A lower bound worked in full for methyl azide (CH₃NNN), (4e, 4o)

The model geometry is Cs, with these bond lengths in Å: C–N1 1.43; N1–N2 1.22; N2–N3 1.13; C–H1, C–H2 1.10; C–H3 1.09. Angles: N1–N2–N3 180°, N2–N1–C 122°, H3–C–N1 108°, H1–C–N1 112°. Dihedrals: H1–C–N1–N2 −61°, N2–N1–C–H3 180°. H is the Coulomb Hamiltonian of 4 electrons in the 4 natural orbitals of a ¹A′ CASSCF/cc-pVDZ solution, with 13 inner orbitals (11 a′, 2 a″) kept full.

Orbitals (Cs labels; main atomic weights):
1 (a″): mixed; N3 2p 61%, N2 2p 20%
2 (a′): π(N2–N3); N3 2p 50%, N2 2p 38%
3 (a′): π*(N2–N3); N3 2p 49%, N2 2p 41%
4 (a″): π*(N–N); N2 2p 40%, N3 2p 37%

With E_pq = Σ_σ a†_pσ a_qσ, and leaving out the constant energy of the nuclei and inner orbitals, H = Σ h_pq E_pq + ½ Σ (pq|rs)(E_pq E_rs − δ_qr E_ps). The integrals below, rounded to whole millihartrees (mEh), define this finite model, whose lower bounds say nothing about the continuum. Those not related to them by permutation symmetry are zero.
h₁₁ = −1928, h₂₂ = −2007, h₃₃ = −1646, h₄₄ = −1536, h₁₄ = 185, h₂₃ = 140
(11|11) = 513, (22|22) = 528, (33|33) = 590, (44|44) = 547, (11|22) = 475, (11|33) = 495, (11|44) = 511, (22|33) = 544, (22|44) = 487, (33|44) = 522
(12|12) = 19, (13|13) = 15, (14|14) = 162, (23|23) = 169, (24|24) = 15, (34|34) = 21
(11|14) = −84, (11|23) = −59, (12|13) = −7, (12|24) = −3, (12|34) = 18, (13|24) = 14, (13|34) = −6, (14|22) = −47, (14|23) = 133, (14|33) = −61, (14|44) = −48, (22|23) = −34, (23|33) = −45, (23|44) = −23, (24|34) = −1

Enclose its lowest singlet energy E by a trial state and a certificate short enough to check.

Energy bounds are rounded outwards (lower ones down, upper ones up), and floors on eigenvalues and the certificate's constant are rounded down. Gaps come from the printed energies.

The determinant Φ with occupations |2200⟩ has E₀ = 2h₁₁ + 2h₂₂ + (11|11) + (22|22) + 4(11|22) − 2(12|12) = −4967. These orthogonal functions have its spin:
E₃₂E₄₁Φ, with squared norm 4 and coupling to Φ −2(13|24) + 4(14|23) = 504
E₃₂²Φ/2, with coupling to Φ (23|23) = 169, lies −2h₂₂ + 2h₃₃ − (22|22) + (33|33) − 4(11|22) + 4(11|33) + 2(12|12) − 2(13|13) = 872 above it
E₄₁²Φ/2, with coupling to Φ (14|14) = 162
E₃₁²E₄₂²Φ/4, with coupling to Φ 0
On Φ and these, H − E₀ has the lower triangle [0; 504, 4720; 169, 496, 872; 162, 496, 0, 874; 0, 504, 162, 169, 1786]. The coefficients 1, −0.08, −0.14, −0.14, 0.05 give E ≤ −4967 − 90.8706/1.0673 ≤ −5052.14. Full CI, which is numerically exact, gives E ≤ −5054.465, so the correlation energy E₀ − E is 87.465 mEh.

On 4 electrons, H is a sum over pairs of K = (h + h′)/3 + v, where h and h′ act on the pair's two electrons and v is their repulsion. A singlet has on average 3 singlet and 3 triplet pairs. Each costs at least K's lowest eigenvalue for its spin (the D condition). The normalized pair 11 has 2×(−1928)/3 + 513 = −772.3, and 12 has (−1928 − 2007)/3 + 475 ± 19. Here are K's blocks, as rounded lower triangles, each with a floor on its eigenvalues that was proved by exact elimination.
Singlet 11, 14, 22, 23, 33, 44: [−772.3; −31.6, −481.7; 19.0, −4.2, −810.0; −9.9, 32.0, 17.9, −504.7; 15.0, −8.5, 169.0, 2.4, −507.3; 162.0, 19.3, 15.0, −1.4, 21.0, −477.0] ≥ −888.1
Singlet 12, 13, 24, 34: [−817.7; −19.3, −681.3; 11.7, 151.0, −679.0; 147.0, −5.3, 22.7, −517.7] ≥ −881.4
Triplet 12, 13, 24, 34: [−855.7; −5.3, −711.3; −17.7, −115.0, −709.0; −119.0, −6.7, 24.7, −559.7] ≥ −899.3
Triplet 14, 23: [−805.7; 4.0, −842.7] ≥ −843.2
So E ≥ −3×888.1 − 3×899.3 = −5362.2, a gap of 352% of the correlation energy.

Holes give the Q condition. The full shell has the Fock elements F₁₁ = −1928 + 513 + 2×475 − 19 + 2×495 − 15 + 2×511 − 162 = 1351, F₂₂ = −2007 + 528 + 2×475 − 19 + 2×544 − 169 + 2×487 − 15 = 1330, F₃₃ = −1646 + 590 + 2×495 − 15 + 2×544 − 169 + 2×522 − 21 = 1861, F₄₄ = −1536 + 547 + 2×511 − 162 + 2×487 − 15 + 2×522 − 21 = 1853, F₁₄ = −154 and F₂₃ = −95, and the energy tr(h + F) = −722. Its 4 holes have −F for h and the same repulsion, and form 3 singlet and 3 triplet pairs.
Singlet 11, 14, 22, 23, 33, 44: [−387.7; −46.2, −395.0; 19.0, −4.2, −358.7; −9.9, 32.0, −3.3, −350.7; 15.0, −8.5, 169.0, −18.9, −650.7; 162.0, 4.7, 15.0, −1.4, 21.0, −688.3] ≥ −763.6
Singlet 12, 13, 24, 34: [−399.7; −34.3, −560.7; 1.3, 151.0, −559.0; 147.0, −15.7, 7.7, −695.0] ≥ −756.5
Triplet 12, 13, 24, 34: [−437.7; −20.3, −590.7; −7.3, −115.0, −589.0; −119.0, 3.7, 9.7, −737.0] ≥ −778.8
Triplet 14, 23: [−719.0; 4.0, −688.7] ≥ −719.6
So E ≥ −722 − 3×763.6 − 3×778.8 = −5349.2, a gap of 337%.

Subtracting squares first does better. Let γ_pq = ⟨E_pq⟩ and Γ_pq,rs = Σ_στ ⟨a†_pσ a†_qτ a_sτ a_rσ⟩ = Γ_qp,sr = Γ_rs,pq in a real state, so that ⟨H⟩ = Σ h_pq γ_pq + ½ Σ (pr|qs) Γ_pq,rs. ‖B‖² is ⟨B†B⟩ summed over any spin components, P†_pq = a†_p↑a†_q↓ + a†_q↑a†_p↓ (one term if p = q), and σ_pq = a†_p σ a_q with Pauli's matrices.
s₁ = ‖E₂₃ + 0.85E₁₄ + 0.3E₄₁ + 0.29E₃₂‖² = 0.09γ₁₁ + 0.0841γ₂₂ + γ₃₃ + 0.7225γ₄₄ + 0.8125Γ₁₄,₄₁ + 1.0841Γ₂₃,₃₂ + 0.51Γ₁₁,₄₄ + 1.093Γ₁₂,₄₃ + 1.874Γ₁₃,₄₂ + 0.58Γ₂₂,₃₃
s₂ = ‖σ₂₃ + 0.63σ₁₄ − 0.19σ₃₂ − 0.16σ₄₁‖² = 0.0768γ₁₁ + 0.1083γ₂₂ + 3γ₃₃ + 1.1907γ₄₄ − 0.845Γ₁₄,₁₄ − 0.4225Γ₁₄,₄₁ − 2.0722Γ₂₃,₂₃ − 1.0361Γ₂₃,₃₂ + 0.6048Γ₁₁,₄₄ + 1.1188Γ₁₂,₃₄ + 0.5594Γ₁₂,₄₃ − 2.6416Γ₁₃,₂₄ − 1.3208Γ₁₃,₄₂ + 1.14Γ₂₂,₃₃
s₃ = ‖P†₁₁ − 0.38P†₁₄ + 0.14P†₄₄ − 0.07P†₂₃‖² = 1.3182 − 1.1444γ₁₁ − 0.0049γ₂₂ − 0.0049γ₃₃ − 0.164γ₄₄ + 0.8664γ₁₄ + 0.5Γ₁₁,₁₁ + 0.1444Γ₁₄,₁₄ + 0.1444Γ₁₄,₄₁ + 0.0049Γ₂₃,₂₃ + 0.0049Γ₂₃,₃₂ + 0.0098Γ₄₄,₄₄ − 0.76Γ₁₁,₁₄ − 0.14Γ₁₁,₂₃ + 0.14Γ₁₁,₄₄ + 0.0532Γ₁₄,₂₃ + 0.0532Γ₁₄,₃₂ − 0.1064Γ₁₄,₄₄ − 0.0196Γ₂₃,₄₄
s₄ = ‖E₃₄ + 0.94E₂₁ − 0.29E₄₃ + 0.17E₁₂‖² = 0.8836γ₁₁ + 0.0289γ₂₂ + 0.0841γ₃₃ + γ₄₄ + 0.9125Γ₁₂,₂₁ + 1.0841Γ₃₄,₄₃ + 0.3196Γ₁₁,₂₂ + 1.7814Γ₁₃,₂₄ − 0.2052Γ₁₄,₂₃ − 0.58Γ₃₃,₄₄
s₅ = ‖P†₂₂ + 0.31P†₂₃ + 0.16P†₃₃‖² = 1.2178 − 1.0961γ₂₂ − 0.1217γ₃₃ − 0.7192γ₂₃ + 0.5Γ₂₂,₂₂ + 0.0961Γ₂₃,₂₃ + 0.0961Γ₂₃,₃₂ + 0.0128Γ₃₃,₃₃ + 0.62Γ₂₂,₂₃ + 0.16Γ₂₂,₃₃ + 0.0992Γ₂₃,₃₃
s₆ = ‖E₁₄ − 0.87E₂₃ + 0.05E₃₂ − 0.01E₄₁‖² = 0.0001γ₁₁ + 0.0025γ₂₂ + 0.7569γ₃₃ + γ₄₄ + 1.0001Γ₁₄,₄₁ + 0.7594Γ₂₃,₃₂ − 0.02Γ₁₁,₄₄ + 0.1174Γ₁₂,₄₃ − 1.741Γ₁₃,₄₂ − 0.087Γ₂₂,₃₃
s₇ = ‖P†₁₃ − 0.9P†₁₂ + 0.89P†₂₄‖² = 5.2042 − 1.81γ₁₁ − 1.6021γ₂₂ − γ₃₃ − 0.7921γ₄₄ + 1.602γ₁₄ + 1.8γ₂₃ + 0.81Γ₁₂,₁₂ + 0.81Γ₁₂,₂₁ + Γ₁₃,₁₃ + Γ₁₃,₃₁ + 0.7921Γ₂₄,₂₄ + 0.7921Γ₂₄,₄₂ − 1.8Γ₁₂,₁₃ − 1.602Γ₁₂,₂₄ − 1.8Γ₁₂,₃₁ − 1.602Γ₁₂,₄₂ + 1.78Γ₁₃,₂₄ + 1.78Γ₁₃,₄₂
s₈ = ‖E₂₄ + 0.9E₁₃‖² = 0.81γ₃₃ + γ₄₄ + 0.81Γ₁₃,₃₁ + Γ₂₄,₄₂ + 1.8Γ₁₄,₃₂
s₉ = ‖E₁₃ − 0.9E₂₄‖² = γ₃₃ + 0.81γ₄₄ + Γ₁₃,₃₁ + 0.81Γ₂₄,₄₂ − 1.8Γ₁₄,₃₂

In ⟨H⟩ − 217s₁ − 19s₂ − 100s₃ − 48s₄ − 54.2s₅ − 57s₆ − 6s₇ − 37.5s₈ − 2.5s₉, these coefficients change:
constant: −1.3182×100 − 1.2178×54.2 − 5.2042×6 ≥ −229.05
γ₁₁: −1928 − 0.09×217 − 0.0768×19 + 1.1444×100 − 0.8836×48 − 0.0001×57 + 1.81×6 ≈ −1866.11
γ₂₂: −2007 − 0.0841×217 − 0.1083×19 + 0.0049×100 − 0.0289×48 + 1.0961×54.2 − 0.0025×57 + 1.6021×6 ≈ −1959.33
γ₃₃: −1646 − 217 − 3×19 + 0.0049×100 − 0.0841×48 + 0.1217×54.2 − 0.7569×57 + 6 − 0.81×37.5 − 2.5 ≈ −1986.97
γ₄₄: −1536 − 0.7225×217 − 1.1907×19 + 0.164×100 − 48 − 57 + 0.7921×6 − 37.5 − 0.81×2.5 ≈ −1838.78
γ₁₄: 370 − 0.8664×100 − 1.602×6 ≈ 273.75
γ₂₃: 280 + 0.7192×54.2 − 1.8×6 ≈ 308.18
Γ₁₁,₁₁: 256.5 − 0.5×100 = 206.5
Γ₁₂,₁₂: 475 − 0.81×6 = 470.14
Γ₁₂,₂₁: 19 − 0.9125×48 − 0.81×6 = −29.66
Γ₁₃,₁₃: 495 − 6 = 489
Γ₁₃,₃₁: 15 − 6 − 0.81×37.5 − 2.5 ≈ −23.88
Γ₁₄,₁₄: 511 + 0.845×19 − 0.1444×100 ≈ 512.62
Γ₁₄,₄₁: 162 − 0.8125×217 + 0.4225×19 − 0.1444×100 − 1.0001×57 ≈ −77.73
Γ₂₂,₂₂: 264 − 0.5×54.2 = 236.9
Γ₂₃,₂₃: 544 + 2.0722×19 − 0.0049×100 − 0.0961×54.2 ≈ 577.67
Γ₂₃,₃₂: 169 − 1.0841×217 + 1.0361×19 − 0.0049×100 − 0.0961×54.2 − 0.7594×57 ≈ −95.55
Γ₂₄,₂₄: 487 − 0.7921×6 ≈ 482.25
Γ₂₄,₄₂: 15 − 0.7921×6 − 37.5 − 0.81×2.5 ≈ −29.28
Γ₃₃,₃₃: 295 − 0.0128×54.2 ≈ 294.31
Γ₃₄,₄₃: 21 − 1.0841×48 ≈ −31.04
Γ₄₄,₄₄: 273.5 − 0.0098×100 = 272.52
Γ₁₁,₁₄: −168 + 0.76×100 = −92
Γ₁₁,₂₂: 19 − 0.3196×48 ≈ 3.66
Γ₁₁,₂₃: −14 + 0.14×100 = 0
Γ₁₁,₄₄: 162 − 0.51×217 − 0.6048×19 − 0.14×100 + 0.02×57 ≈ 26.98
Γ₁₂,₁₃: −118 + 1.8×6 = −107.2
Γ₁₂,₂₄: −6 + 1.602×6 ≈ 3.61
Γ₁₂,₃₁: −14 + 1.8×6 = −3.2
Γ₁₂,₃₄: 28 − 1.1188×19 ≈ 6.74
Γ₁₂,₄₂: −94 + 1.602×6 ≈ −84.39
Γ₁₂,₄₃: 266 − 1.093×217 − 0.5594×19 − 0.1174×57 ≈ 11.5
Γ₁₃,₂₄: 36 + 2.6416×19 − 1.7814×48 − 1.78×6 ≈ −10
Γ₁₃,₄₂: 266 − 1.874×217 + 1.3208×19 + 1.741×57 − 1.78×6 ≈ −27.01
Γ₁₄,₂₃: 36 − 0.0532×100 + 0.2052×48 ≈ 40.53
Γ₁₄,₃₂: 28 − 0.0532×100 − 1.8×37.5 + 1.8×2.5 = −40.32
Γ₁₄,₄₄: −96 + 0.1064×100 = −85.36
Γ₂₂,₂₃: −68 − 0.62×54.2 ≈ −101.6
Γ₂₂,₃₃: 169 − 0.58×217 − 1.14×19 − 0.16×54.2 + 0.087×57 ≈ 17.77
Γ₂₃,₃₃: −90 − 0.0992×54.2 ≈ −95.38
Γ₂₃,₄₄: −2 + 0.0196×100 = −0.04
Γ₃₃,₄₄: 21 + 0.58×48 = 48.84
Sharing each, unrounded, among its equal moments gives new integrals, and a new K.
Singlet 11, 14, 22, 23, 33, 44: [−831.07; −0.53, −800.08; 3.66, −4.24, −832.42; 0, 0.10, 0.79, −833.31; 15.00, −8.49, 17.77, 5.20, −736.03; 26.98, 4.16, 15.00, −0.03, 48.84, −680.81] ≥ −836.32
Singlet 12, 13, 24, 34: [−834.66; −3.84, −819.23; 5.24, −18.50, −813.06; 9.12, −21.38, 27.36, −784.29] ≥ −836.32
Triplet 12, 13, 24, 34: [−775.34; −0.64, −771.48; −1.62, 8.50, −754.51; −2.38, 9.38, 29.36, −722.21] ≥ −775.48
Triplet 14, 23: [−644.62; 40.42, −642.21] ≥ −683.86
So E ≥ −229.05 − 3×836.32 − 3×775.48 = −5064.45, a gap of 11%, and with the short trial state −5064.45 ≤ E ≤ −5052.14.

What each square buys, with the weights optimized afresh each time:
square | E ≥ with those up to it | E ≥ with all but it
s₁ | −5151.4 | −5324
s₂ | −5139.6 | −5070.5
s₃ | −5138.4 | −5121.0
s₄ | −5094.4 | −5121.7
s₅ | −5077.8 | −5091.2
s₆ | −5073.3 | −5073.7
s₇ | −5070.4 | −5072.0
s₈ | −5064.3 | −5069.6
s₉ | −5064.3 | −5064.3

A semidefinite program over all squares of aa, a†a† and a†a (DQG) certifies −5057.53 (a gap of 3.5%, in 0.03 s). Adding T1 and T2′, the sums of two squares of cubic operators whose three-electron terms cancel, gives −5055.344 (a gap of 1.0%, in 0.07 s).